Shooting with a truncated series for a quadratic-plus-quartic potential in two dimensions

(a) A particle in two dimensions has H = −∇² + V with V = r⁴ + 4r² (ħ²/2m = 1). E₀ is its lowest energy. Enclose E₀ with a few terms of a Taylor series.
(b) As in (a), with V = 2r⁴ + 4r².
(c) As in (a), with V = 4r⁴ + 4r².

Bounds are rounded outwards (lower ones down, upper ones up). Gaps and percentages come from the rounded numbers as printed.

(a) The ground state has no node, so work among radial states. Here ∇²ψ = ψ″ + ψ′/r, with weight r.

Solve (H − E)Pφ = 0 by a series P = Σcₙrⁿ with c₀ = 1, and cut it off, leaving (H − E)Pφ = Rφ. If P > 0 and R ≥ 0, Barta's inequality gives E₀ ≥ E. If R ≤ 0 up to a first zero of P, then Pφ cut off there is a trial state, and E₀ ≤ E.

With E = 13/3 and φ = e^(−3r²/2), n²cₙ = (6n − 31/3)cₙ₋₂ − 5cₙ₋₄ + cₙ₋₆. So c₂ = (5/3)/4 = 5/12 and c₄ = (205/36 − 5)/16 = 25/576. Stopping there,
  P = 25r⁴/576 + 5r²/12 + 1 > 0
  R = 25r⁸/576 + 115r⁶/576 + 53r⁴/1728 ≥ 0
so E₀ ≥ 13/3 > 4.333.

With E = 9/2 and φ = e^(−5r²/4), n²cₙ = (5n − 19/2)cₙ₋₂ − (9/4)cₙ₋₄ + cₙ₋₆. So c₂ = (1/2)/4 = 1/8 and c₄ = (21/16 − 9/4)/16 = −15/256. Stopping there,
  P(3) = 1 + 9/8 − 1215/256 < 0
  −R = 15r⁸/256 − 263r⁶/1024 + 247r⁴/512 = (15/256)r⁴(r² − 263/120)² + 49391r⁴/245760 ≥ 0 up to r = 3
so E₀ ≤ 9/2 = 4.5.

So 4.333 ≤ E₀ ≤ 4.500, a gap of 3.8% of the zero-point energy. Numerically (uncertified) E₀ ≈ 4.4081. On the same scale the lower bound misses it by 1.7%, and the upper by 2.1%.

(b) With E = 14/3 and φ = e^(−r²), n²cₙ = (4n − 26/3)cₙ₋₂ + 2cₙ₋₆. So c₂ = (−2/3)/4 = −1/6, c₄ = (−11/9)/16 = −11/144 and c₆ = (−253/216 + 2)/36 = 179/7776. Stopping there,
  P = 179r⁶/7776 − 11r⁴/144 − r²/6 + 1 = (179/7776)r²(r² − 3)² + (5/81)(r² − 4)² + 311r²/2592 + 1/81 > 0
  R = 179r¹⁰/3888 − 11r⁸/72 + 2377r⁶/11664 = (179/3888)r⁶(r² − 297/179)² + 20107r⁶/260982 ≥ 0
so E₀ ≥ 14/3 > 4.666.

With E = 19/4 and φ = e^(−5r²/4), n²cₙ = (5n − 39/4)cₙ₋₂ − (9/4)cₙ₋₄ + 2cₙ₋₆. So c₂ = (1/4)/4 = 1/16 and c₄ = (41/64 − 9/4)/16 = −103/1024. Stopping there,
  P(2) = 1 + 1/4 − 103/64 < 0
  −R = 103r⁸/512 − 1439r⁶/4096 + 727r⁴/4096 = (103/512)r⁴(r² − 7/8)² + 3r⁶/4096 + 769r⁴/32768 ≥ 0 up to r = 2
so E₀ ≤ 19/4 = 4.75.

So 4.666 ≤ E₀ ≤ 4.750, a gap of 1.8% of the zero-point energy. Numerically (uncertified) E₀ ≈ 4.7163. On the same scale the lower bound misses it by 1.1%, and the upper by 0.71%.

(c) With E = 5 and φ = e^(−r²), n²cₙ = (4n − 9)cₙ₋₂ + 4cₙ₋₆. So c₂ = (−1)/4 = −1/4, c₄ = (−7/4)/16 = −7/64 and c₆ = (−105/64 + 4)/36 = 151/2304. Stopping there,
  P = 151r⁶/2304 − 7r⁴/64 − r²/4 + 1 = (r² − 2)²(151r²/2304 + 11/72) + 19r²/192 + 7/18 > 0
  R = 151r¹⁰/576 − 7r⁸/16 + 1169r⁶/2304 = (63/668)r⁶(r² − 167/72)² + 16145r¹⁰/96192 ≥ 0
so E₀ ≥ 5.

With E = 53/10 and φ = e^(−3r²/2), n²cₙ = (6n − 113/10)cₙ₋₂ − 5cₙ₋₄ + 4cₙ₋₆. So c₂ = (7/10)/4 = 7/40 and c₄ = (889/400 − 5)/16 = −1111/6400. Stopping there,
  P(2) = 1 + 7/10 − 1111/400 < 0
  −R = 1111r⁸/1600 − 2007r⁶/1280 + 74417r⁴/64000 = (1111/1600)r⁴(r² − 5/4)² + 43r⁶/256 + 9959r⁴/128000 ≥ 0 up to r = 2
so E₀ ≤ 53/10 = 5.3.

So 5.00 ≤ E₀ ≤ 5.30, a gap of 5.8% of the zero-point energy. Numerically (uncertified) E₀ ≈ 5.197. On the same scale the lower bound misses it by 3.8%, and the upper by 2.0%.